Exactly solvable pieces for the spin-1 Heisenberg model on the triangle-decorated face-centred cubic lattice, J = (1/3, 1)

Spins 1 sit on the infinite face-centred cubic lattice with an extra site joined to both ends of every bond. Its 3D cell has seven sites (A, B1 to B6), and A(1,0,0) is A shifted by (1,0,0) cells. Each cell's 18 bonds form two symmetry classes:
class 1, J₁ = 1/3: A–A(1,0,0), A–A(0,1,0), A–A(0,0,1), A–A(1,−1,0), A–A(1,0,1), A–A(0,1,1) (original bonds, making a connected net)
class 2, J₂ = 1: A–B1, A–B1(0,−1,−1), A–B2, A–B2(0,−1,0), A–B3, A–B3(−1,0,−1), A–B4, A–B4(−1,1,0), A–B5, A–B5(0,0,1), A–B6, A–B6(1,0,0) (making a connected net)
H = Σ J Sᵢ·Sⱼ counts each bond once, with ħ = 1. Bound the ground-state energy per site, e.

Decimal bounds are rounded outwards (lower ones down, upper ones up). Gaps and percentages come from the printed numbers.

Let cₖ be the mean of ⟨S·S⟩ over class k. The classes have 6/7 and 12/7 bonds per site, so e = (2/7)c₁ + (12/7)c₂. An operator inequality on a small piece, averaged over its symmetry copies, constrains c₁ and c₂ in any state. Minimizing e under such constraints gives a lower bound. A piece's sites are numbered as listed, and a sum of spins shares its letter with its quantum number.

Single bonds allow −2 ≤ c₁, c₂ ≤ 1, so e ≥ −4, with the optimum c = (−2, −2).

Stars.
(a) On the twelve-arm star {A, B1, B2, B3, B4, B5, B6, B2(0,−1,0), B5(0,0,1), B6(1,0,0), B1(0,−1,−1), B3(−1,0,−1), B4(−1,1,0)}, K = S₂+…+S₁₃ and T = S₁+K give S₁·K = (1/2)T(T+1) − (1/2)K(K+1) − 1, with minimum −13 at (K, T) = (12, 11) (next −12 at (11, 10), then −11 at (10, 9)). Its twelve bonds of class 2 give 12c₂ ≥ −13, which the last optimum's −24 violates.
(b) On the 24-arm star {A, B1, B2, B3, B4, B5, B6, A(1,0,0), A(−1,0,0), A(0,1,0), A(0,−1,0), A(0,0,1), A(0,0,−1), B2(0,−1,0), B5(0,0,1), B6(1,0,0), A(1,−1,0), A(−1,1,0), A(1,0,1), A(−1,0,−1), A(0,1,1), A(0,−1,−1), B1(0,−1,−1), B3(−1,0,−1), B4(−1,1,0)}, K = S₂+…+S₂₅ and T = S₁+K give S₁·K = (1/2)T(T+1) − (1/2)K(K+1) − 1, with minimum −25 at (K, T) = (24, 23) (next −24 at (23, 22), then −23 at (22, 21)). Its twelve class-1 and twelve class-2 bonds give 12c₁ + 12c₂ ≥ −25, which the last optimum's −48 violates.
By (a) and (b), e = (5/42)(12c₂) + (1/42)(12c₁ + 12c₂) ≥ −65/42 − 25/42 = −15/7, now at c = (−1, −13/12).

Simplices.
(c) On the tetrahedron {A, A(1,0,0), A(0,1,0), A(0,0,−1)}, T = S₁+S₂+S₃+S₄ gives S₁·S₂ + S₁·S₃ + S₁·S₄ + S₂·S₃ + S₂·S₄ + S₃·S₄ = (1/2)T(T+1) − 4, with minimum −4 at T = 0 (next −3 at 1, then −1 at 2). Its six bonds of class 1 give 6c₁ ≥ −4, which the last optimum's −6 violates.
By (a) and (c), e = (1/7)(12c₂) + (1/21)(6c₁) ≥ −13/7 − 4/21 = −43/21, now at c = (−2/3, −13/12).

Complete multipartite pieces.
(d) On the square {A, A(1,0,0), A(0,1,0), B6(1,0,0)} (opposite corners first), K = S₁+S₂, L = S₃+S₄ and T = K+L give K·L = (1/2)T(T+1) − (1/2)L(L+1) − (1/2)K(K+1), with minimum −6 at (K, L, T) = (2, 2, 0) (next −5 at (2, 2, 1)). Its bonds 1–3, 2–3 (class 1) and 1–4, 2–4 (class 2) give 2c₁ + 2c₂ ≥ −6, which the last optimum's −7/2 satisfies.
They gain nothing, as c = (−2/3, −13/12) still satisfies all 5 inequalities kept for these pieces. The others aren't listed here.

Pieces with weighted inner bonds.
(e) On the 5-site piece {A, A(1,0,0), B6(1,0,0), A(0,1,0), A(0,0,−1)}, K = S₁+S₂, L = S₄+S₅, M = S₃+L and T = K+M give 3K·M + 4S₄·S₅ + 4S₁·S₂ = (3/2)T(T+1) − (3/2)M(M+1) + 2L(L+1) + (1/2)K(K+1) − 16, with minimum −18 at (K, L, M, T) = (1, 0, 1, 0) and (2, 1, 2, 0) (next −17 at (1, 1, 2, 1)). Its bonds 1–2, 1–4, 1–5, 2–4, 2–5, 4–5 (class 1) and 1–3, 2–3 (class 2), counted with their weights, give 20c₁ + 6c₂ ≥ −18, which the last optimum's −119/6 violates.
By (a) and (e), e = (19/140)(12c₂) + (1/70)(20c₁ + 6c₂) ≥ −247/140 − 9/35 = −283/140, now at c = (−23/40, −13/12).

Trial states give upper bounds.
Put B1, B2, B3, B4, B5 and B6 down and A up in every cell. Then 0 of 6 and 12 of 12 bonds are antiparallel, so c = (1, −1) and e ≤ −10/7 < −1.4285.
On each antiparallel bond, with i up and j down, now apply exp(−2iθ SˣᵢSʸⱼ), and write s = sin θ, u = cos θ. These gates commute, and a partner of spin S shortens a site's mean spin by u^(2S). Summing 2S over a site's partners gives m = 24 (A) and 4 (B1, B2, B3, B4, B5, B6). With g = uᵐ⁻¹, a gated bond's ⟨S·S⟩ is multiplied by gᵢgⱼ + s(gᵢ + gⱼ), and any other's by u^(2S) for each partner that its ends don't share:
  c₁ = u⁴⁴
  c₂ = −u²⁶ − su³ − su²³
At s = 0.1, c ≈ (0.8016, −1.0651) and e ≤ −1.5968.

Each row keeps the pieces above it, except in the last column. Gaps run from the exact fractions above to the −1.5968 of the gated state, relative to its magnitude.
pieces added | inequalities kept for these pieces (the strongest for each left side) | e ≥ | gap | e ≥ from these and single bonds
single bonds | 4 | −4.0000 | 151% | −4.0000
stars | 3 | −2.1429 | 34% | −2.1429
simplices | 2 | −2.0477 | 28% | −3.1429
complete multipartite pieces | 5 | −2.0477 | 28% | −3.7143
pieces with weighted inner bonds | 32 | −2.0215 | 27% | −2.2858
The last column also rests on:
  c₁ + 2c₂ ≥ −3, from equal weights on the triangle {A, B1, A(0,1,1)}
  c₁ + 4c₂ ≥ −5, from weights 2 (1–2, 1–3) and 1 (2–3) on the triangle {B1, A, A(0,1,1)}
  for simplices, e = (8/7)c₂ + (2/7)(c₁ + 2c₂) ≥ −16/7 − 6/7 = −22/7
  for complete multipartite pieces, e = (10/7)c₂ + (1/7)(2c₁ + 2c₂) ≥ −20/7 − 6/7 = −26/7
  for pieces with weighted inner bonds, e = (1/7)(−c₁) + (3/7)(c₁ + 4c₂) ≥ −1/7 − 15/7 = −16/7
Of the inequalities kept in all rows together, 35 aren't printed above, as no bound in the table needs them.

So −2.0215 ≤ e ≤ −1.5968. The gated state leaves slack 0.2188 in (a) and 27.6414 in (e). Multiplied by 19/140 and 1/70, that is 7% and 93% of the gap of 0.4247. With e ≤ −1.5968, single bonds and the lettered inequalities force −0.654 ≤ c₁ ≤ 0.912; −1.084 ≤ c₂ ≤ −0.822.